A one-dimensional cluster A₂B₂C with contact forces

The real line holds two bosons A of mass 1, two bosons B of mass 1 and one particle C of mass 4. H = Σpᵢ²/2mᵢ + Σgᵢⱼδ(xᵢ − xⱼ) over ten pairs (ħ = 1), where g(AA) = −1, g(AB) = −2, g(AC) = −2, g(BB) = 1 and g(BC) = 0. Is A₂B₂C stable, and where is the bottom E of its spectrum?

Decimal bounds, including those on the margin of stability, are rounded outwards (lower ones down, upper ones up). Percentages come from the printed bounds.

A pair of reduced mass μ has the cusp exp(−κ|x|), with κ = −μg: κ(AA) = 1 × 1/2 = 1/2, κ(AB) = 2 × 1/2 = 1, κ(AC) = 2 × 4/5 = 8/5, κ(BB) = −1 × 1/2 = −1/2 and κ(BC) = 0 × 4/5 = 0. So A₂ is bound at −½ × 1/2 × 1 = −1/4, AB is bound at −½ × 1 × 2 = −1 and AC is bound at −½ × 8/5 × 2 = −8/5.

Hall–Post: the internal kinetic energy is the sum of the pairs' relative ones with weights (mᵢ + mⱼ)/8, and each weight divides that pair's energy. Dropping the BB repulsion leaves E ≥ −(1/4)/(1/4) − 4 × 1/(1/4) − 2 × (8/5)/(5/8) = −553/25 = −22.1200.

Barta: E is at least the least Hψ/ψ of any positive ψ. The product ψ of the ten cusps cancels every δ, and decays in each gap at the rate a = Σκ of the pairs spanning it. With vᵢ = −∂ᵢ ln ψ/mᵢ, the 16 orderings up to reflection have
ordering | a | v | Hψ/ψ = −Σ½mv² | probability, rounded to sum to 1
AABBC | 41/10, 36/5, 47/10, 16/5 | −41/10, −31/10, 5/2, 3/2, 4/5 | −937/50 | 0.0146
AABCB | 41/10, 36/5, 47/10, 3/2 | −41/10, −31/10, 5/2, 4/5, 3/2 | −937/50 | 0.0311
AACBB | 41/10, 36/5, 4, 3/2 | −41/10, −31/10, 4/5, 5/2, 3/2 | −937/50 | 0.0366
ABABC | 41/10, 18/5, 47/10, 16/5 | −41/10, 1/2, −11/10, 3/2, 4/5 | −577/50 | 0.0292
ABACB | 41/10, 18/5, 47/10, 3/2 | −41/10, 1/2, −11/10, 4/5, 3/2 | −577/50 | 0.0623
ABBAC | 41/10, 18/5, 41/10, 16/5 | −41/10, 1/2, −1/2, 9/10, 4/5 | −517/50 | 0.0335
ABBCA | 41/10, 18/5, 41/10, 41/10 | −41/10, 1/2, −1/2, 0, 41/10 | −853/50 | 0.0261
ABCAB | 41/10, 18/5, 18/5, 3/2 | −41/10, 1/2, 0, 21/10, 3/2 | −593/50 | 0.0813
ABCBA | 41/10, 18/5, 18/5, 41/10 | −41/10, 1/2, 0, −1/2, 41/10 | −853/50 | 0.0149
ACABB | 41/10, 41/10, 4, 3/2 | −41/10, 0, 1/10, 5/2, 3/2 | −633/50 | 0.0642
ACBAB | 41/10, 41/10, 18/5, 3/2 | −41/10, 0, 1/2, 21/10, 3/2 | −593/50 | 0.0714
BAABC | 3/2, 18/5, 47/10, 16/5 | −3/2, −21/10, −11/10, 3/2, 4/5 | −317/50 | 0.0798
BAACB | 3/2, 18/5, 47/10, 3/2 | −3/2, −21/10, −11/10, 4/5, 3/2 | −317/50 | 0.1702
BABAC | 3/2, 18/5, 41/10, 16/5 | −3/2, −21/10, −1/2, 9/10, 4/5 | −257/50 | 0.0914
BACAB | 3/2, 18/5, 18/5, 3/2 | −3/2, −21/10, 0, 21/10, 3/2 | −333/50 | 0.1111
BBAAC | 3/2, 4, 41/10, 16/5 | −3/2, −5/2, −1/10, 9/10, 4/5 | −297/50 | 0.0823
The least value, in AABBC, AABCB and AACBB, proves E ≥ −937/50 = −18.7400. The probabilities go as 1/Πa, halved for ABCBA and BACAB with no separate mirror image, and averaging with their unrounded values gives E ≤ −9.5511.

The v need not be a gradient. Squaring ∂ᵢ + mᵢvᵢ proves E ≥ −max Σ½mv² whenever the separation speeds of two neighbours, before and after their exchange, add up to at least −2g: 2 for AA, 4 for AB, 4 for AC, −2 for BB and 0 for BC. The optimum rounds to this, with v reversed and negated in mirror images.
ordering | v | Σ½mv²
AABBC | −3.18, −2.18, 2.02, 1.02, 0.57 | 10.6426
AABCB | −3.19, −2.19, 1.96, 0.6, 1.05 | 10.67815
AACBB | −3.2, −2.2, 0.61, 1.97, 0.97 | 10.6951
ABABC | −3.79, −0.63, −0.83, 1.63, 0.91 | 10.7096
ABACB | −3.75, −0.7, −0.85, 0.92, 1.64 | 10.6751
ABBAC | −3.74, −0.21, −1.21, 0.33, 1.2 | 10.68235
ABBCA | −3.28, 0.49, −0.51, 0.04, 3.17 | 10.65695
ABCAB | −3.44, −0.03, −0.2, 2.03, 2.26 | 10.6115
ABCBA | −3.22, 0.55, 0, −0.55, 3.22 | 10.6709
ACABB | −3.29, −0.41, 0.78, 2.58, 1.58 | 10.62885
ACBAB | −3.34, −0.26, −0.09, 2.11, 2.34 | 10.6809
BAABC | −2.88, −2.04, −1.04, 1.91, 1.02 | 10.67365
BAACB | −2.94, −1.99, −0.99, 1.01, 1.9 | 10.6371
BABAC | −2.82, −2.35, −0.62, 0.43, 1.35 | 10.6671
BACAB | −2.59, −2, 0, 2, 2.59 | 10.7081
BBAAC | −2.01, −3.01, −0.74, 0.26, 1.38 | 10.6665
In BAACB, for instance, BA has 0.95 + 3.05 = 4 with ABACB, AA has 2 × 1 = 2, AC has 2 + 2 = 4 with BACAB and CB has 0.89 − 0.89 = 0 with BAABC. Hence E ≥ −10.7096.

For an upper bound, let the rate in a gap depend freely on the two groups that it separates: a = 3.6 for A–AB₂C, 2.1 for B–A₂BC, 4.1 for C–A₂B₂, 6.4 for A₂–B₂C, 4.1 for AB–ABC, 4.6 for AC–AB₂, 4.3 for B₂–A₂C and 5.2 for BC–A₂B.
ordering | probability | v | Σ½mv² | contacts Σga
AABBC | 0.0235 | −3.6, −2.8, 1.2, 1.1, 1.025 | 13.83 | −3.6 − 12.8 + 5.2 = −11.2
AABCB | 0.0459 | −3.6, −2.8, 1.2, 0.775, 2.1 | 14.53 | −3.6 − 12.8 = −16.4
AACBB | 0.0555 | −3.6, −2.8, 0.525, 2.2, 2.1 | 15.58 | −3.6 − 12.8 + 2.1 = −14.3
ABABC | 0.0367 | −3.6, −0.5, −1.1, 1.1, 1.025 | 9.916 | −7.2 − 8.2 − 10.4 = −25.8
ABACB | 0.0716 | −3.6, −0.5, −1.1, 0.775, 2.1 | 10.62 | −7.2 − 8.2 − 10.4 = −25.8
ABBAC | 0.0415 | −3.6, −0.5, −0.5, 0.5, 1.025 | 8.956 | −7.2 + 4.1 − 9.2 − 8.2 = −20.5
ABBCA | 0.0472 | −3.6, −0.5, −0.5, 0.25, 3.6 | 13.34 | −7.2 + 4.1 − 7.2 = −10.3
ABCAB | 0.0909 | −3.6, −0.5, 0, 2, 2.1 | 10.81 | −7.2 − 8.2 − 4.2 = −19.6
ABCBA | 0.0265 | −3.6, −0.5, 0, 0.5, 3.6 | 13.21 | −7.2 − 7.2 = −14.4
ACABB | 0.0772 | −3.6, −0.25, 0.3, 2.2, 2.1 | 11.28 | −7.2 − 9.2 − 8.6 + 2.1 = −22.9
ACBAB | 0.0810 | −3.6, −0.25, 0.5, 2, 2.1 | 10.94 | −7.2 − 8.2 − 4.2 = −19.6
BAABC | 0.0629 | −2.1, −2, −1.1, 1.1, 1.025 | 7.516 | −4.2 − 4.1 − 10.4 = −18.7
BAACB | 0.1228 | −2.1, −2, −1.1, 0.775, 2.1 | 8.216 | −4.2 − 4.1 − 10.4 = −18.7
BABAC | 0.0711 | −2.1, −2, −0.5, 0.5, 1.025 | 6.556 | −4.2 − 8.2 − 9.2 − 8.2 = −29.8
BACAB | 0.0779 | −2.1, −2, 0, 2, 2.1 | 8.410 | −4.2 − 8.2 − 8.2 − 4.2 = −24.8
BBAAC | 0.0678 | −2.1, −2.2, −0.3, 0.5, 1.025 | 6.896 | 2.1 − 8.6 − 4.6 − 8.2 = −19.3
The unrounded entries give E ≤ −10.1501, and sums of 3, 8 and 24 such functions, with identical particles told apart and then symmetrized, give −10.2132, −10.3043 and −10.3359 (3.2 s).

Against E ≤ −10.3359, relative gaps are 114% for Hall–Post, 81% for Barta and 3.2% for the unrounded v, whose bound is −10.6639 (20 ms). Dropping the BB repulsion lowers that to −11.530. Uncertified, the optimum's multipliers (and the trial state) give probability 0.102 (0.118) to BAACB, 0.099 (0.096) to ABCAB and 0.085 (0.081) to ACABB, the trial state's three likeliest orderings, while ⟨δ⟩ is 1.59 (1.56) for AA, 1.47 (1.42) for AB, 2.18 (2.14) for AC, 0.72 (0.83) for BB and 1.16 (1.27) for BC.

The same bound on the fragments gives thresholds of at least −7.7586 for B + A₂BC, at least −5.2593 for C + A₂B₂, at least −4.2300 for B₂ + A₂C, at least −3.9158 for AB + ABC, at least −3.8507 for A + AB₂C, at least −3.4019 for AC + AB₂, at least −2.8728 for BC + A₂B and −1/4 for A₂ + B₂C. So A₂B₂C is stable, by at least 2.5773, or about 25% of |E|.